Density-matrix conditions for isoindole in the Pariser–Parr–Pople model

The molecule is C₈H₇N, with the SMILES c1ccc2c[nH]cc2c1. Its nine heavy atoms, numbered in that order, have one π orbital each, and the 10 bonds are 1–2–…–9, 1–9 and 4–8. The Hamiltonian is H = −t Σ hᵢⱼ + Σ εᵢnᵢ + U Σ nᵢ↑nᵢ↓ + Σ Vᵢⱼ(nᵢ − zᵢ)(nⱼ − zⱼ), where hᵢⱼ = Σσ (c†ᵢσ cⱼσ + h.c.) hops along a bond. Here t = 2.4 eV and U = 11.26 eV. The site energy εᵢ is −10 eV on nitrogen 6, and 0 elsewhere. The core charge zᵢ is 2 on atom 6, and 1 elsewhere. The geometry is idealized as flat, with bonds of 1.4 Å and regular rings. The last sum has each pair of atoms once. At r Å apart, Vᵢⱼ is Ohno's form U/√(1 + (Ur/14.4)²) rounded to 0.01 eV, which at the shortest distances gives 7.59 eV at 1.40 Å, 5.54 eV at 2.265 Å and 5.25 eV at 2.425 Å.

We bound E₀, the lowest energy of this finite lattice model with 10 π electrons and any spin, by minimizing ⟨H⟩ under conditions that every two-electron density matrix obeys. The dual solutions are verified in interval arithmetic.

Bounds are rounded outwards (lower ones down, upper ones up). Gaps, gains and their percentages come from the printed numbers.

The Hückel levels are −11.108, −5.106, −2.932, −2.864, −0.708, 1.272, 3.074, 3.108 and 5.264 eV, so 10 free electrons close a shell below a gap of 1.980 eV. The best determinant found gives E₀ ≤ −28.536 eV and a Lanczos vector of spin 0 over 15,876 determinants gives E₀ ≤ −29.694 eV, a correlation energy of 1.158 eV.

Averaged over spin rotations and the symmetry (1↔2, 3↔9, 4↔8, 5↔7), the one- and two-electron density matrices have 906 distinct entries, which fix ⟨H⟩ and are tied by ⟨Σnᵢ⟩ = 10 and ⟨c†c(Σnᵢ − 10)⟩ = 0. Condition D asks for ⟨A†A⟩ ≥ 0 for every combination A of products cc, which gives blocks of 45 singlet and 36 triplet pairs. Alone, it lets all 45 electron pairs take the ground state of two electrons with the one-body terms divided by 9, after the products of charges are expanded. That energy is at least −7.9360 eV for a singlet and −7.9354 eV for a triplet, so E₀ ≥ 233.76 + 45×(−7.9360) = −123.3600 eV. This puts 5.06 electrons in one orbital.

Q does the same for c†c†, and G for c†c less a constant, with 81 charge and 81 spin operators. T1 and T2 ask for ⟨A†A + AA†⟩ ≥ 0 with A made of ccc or of c†cc, in which three-electron terms cancel. Here their terms lie on at most two atoms or on one of the 13 connected triples. Symmetry splits the blocks further.

conditions | largest block | seconds | E₀ ≥ | gap/correlation energy
DQ | 25 | 1.5 | −47.234 | 1515%
DG | 41 | 3.5 | −30.086 | 34%
DQG | 41 | 4.2 | −29.938 | 21%
DQG + T1 | 49 | 5.7 | −29.901 | 18%
DQG + T2 terms within a bond | 41 | 4.6 | −29.938 | 21%
DQG + T2 terms on any two atoms | 113 | 6.8 | −29.897 | 18%
DQG + T1 + T2 | 152 | 14 | −29.832 | 12%

The optima found violate the missing conditions by these lowest eigenvalues, for A with a unit vector of coefficients over distinct products of spin orbitals.

optimum | Q (singlet, triplet) | G (charge, spin) | T1 (spin ½, 3/2) | T2 (spin ½, 3/2)
D | −3.9, −3.9 | −20, −20 | −3.9, −1.5 | −15, −14
DQ | imposed | −3.0, −0.67 | −0.50, −0.50 | −3.0, −0.67
DG | −0.040, −0.0080 | imposed | −0.014, ≥ 0 | −0.033, −0.016
DQG | imposed | imposed | −0.0038, −0.00050 | −0.0056, −0.0049
DQG + T1 | imposed | imposed | imposed | −0.0044, −0.0043

A most violated T2 operator at the DQG optimum has 13%, 75% and 12% of its weight on one, two and three atoms. Of the 0.106 eV that T1 and T2 gain together, T1 alone brings 35% and T2 within bonds 0%. Taking one block out of DQG lowers its unrounded bound (in eV) by 13.673 for G's charge block, 0.320 for G's spin block, 0.092 for Q's singlets, 0.035 for D's singlets, 0.028 for Q's triplets and 0.002 for D's triplets. Some of the uncertified optimal moments compare with the symmetry-averaged trial state's as follows.

moment | DQ | DQG | all five | trial state
⟨n₁⟩ | 1.000 | 1.023 | 1.022 | 1.022
⟨n₃⟩ | 1.002 | 1.013 | 1.010 | 1.008
⟨n₄⟩ | 1.137 | 1.039 | 1.040 | 1.040
⟨n₅⟩ | 1.129 | 1.220 | 1.220 | 1.222
⟨n₆⟩ | 1.464 | 1.410 | 1.415 | 1.415
⟨n₁↑n₁↓⟩ | 0.0003 | 0.201 | 0.206 | 0.211
⟨n₃↑n₃↓⟩ | 0.001 | 0.190 | 0.196 | 0.198
⟨n₄↑n₄↓⟩ | 0.138 | 0.225 | 0.235 | 0.240
⟨n₅↑n₅↓⟩ | 0.129 | 0.317 | 0.321 | 0.327
⟨n₆↑n₆↓⟩ | 0.464 | 0.467 | 0.474 | 0.477
⟨h₁₂⟩ | 0.001 | 1.098 | 1.087 | 1.088
⟨h₁₉⟩ | 0.001 | 1.426 | 1.441 | 1.460
⟨h₃₄⟩ | 0.029 | 0.996 | 0.993 | 0.978
⟨h₄₅⟩ | 0.266 | 1.139 | 1.145 | 1.149
⟨h₄₈⟩ | 0.275 | 1.009 | 1.028 | 1.039
⟨S₁·S₂⟩ | 0.000 | −0.184 | −0.169 | −0.163
⟨S₁·S₉⟩ | 0.000 | −0.296 | −0.294 | −0.293
⟨S₃·S₄⟩ | 0.0003 | −0.159 | −0.139 | −0.128
⟨S₄·S₅⟩ | 0.001 | −0.183 | −0.175 | −0.169
natural occupation 4 | 1.000 | 1.943 | 1.946 | 1.952
natural occupation 5 | 1.000 | 1.901 | 1.899 | 1.914
natural occupation 6 | 1.000 | 0.108 | 0.107 | 0.088
natural occupation 7 | 1.000 | 0.057 | 0.055 | 0.049

As the electron number N varies, the first three rungs give these lower bounds.

N | best determinant | trial spin | E₀ ≤ | DQ | DG | DQG | last gap/correlation energy
8 | −27.091 | 0 | −28.289 | −45.522 | −28.767 | −28.681 | 33%
9 | −30.875 | 1/2 | −31.898 | −54.478 | −32.577 | −32.431 | 52%
10 | −28.536 | 0 | −29.694 | −47.234 | −30.086 | −29.938 | 21%
11 | −17.901 | 1/2 | −18.848 | −30.270 | −19.734 | −19.283 | 46%
12 | −1.304 | 0 | −2.375 | −8.759 | −3.092 | −2.603 | 21%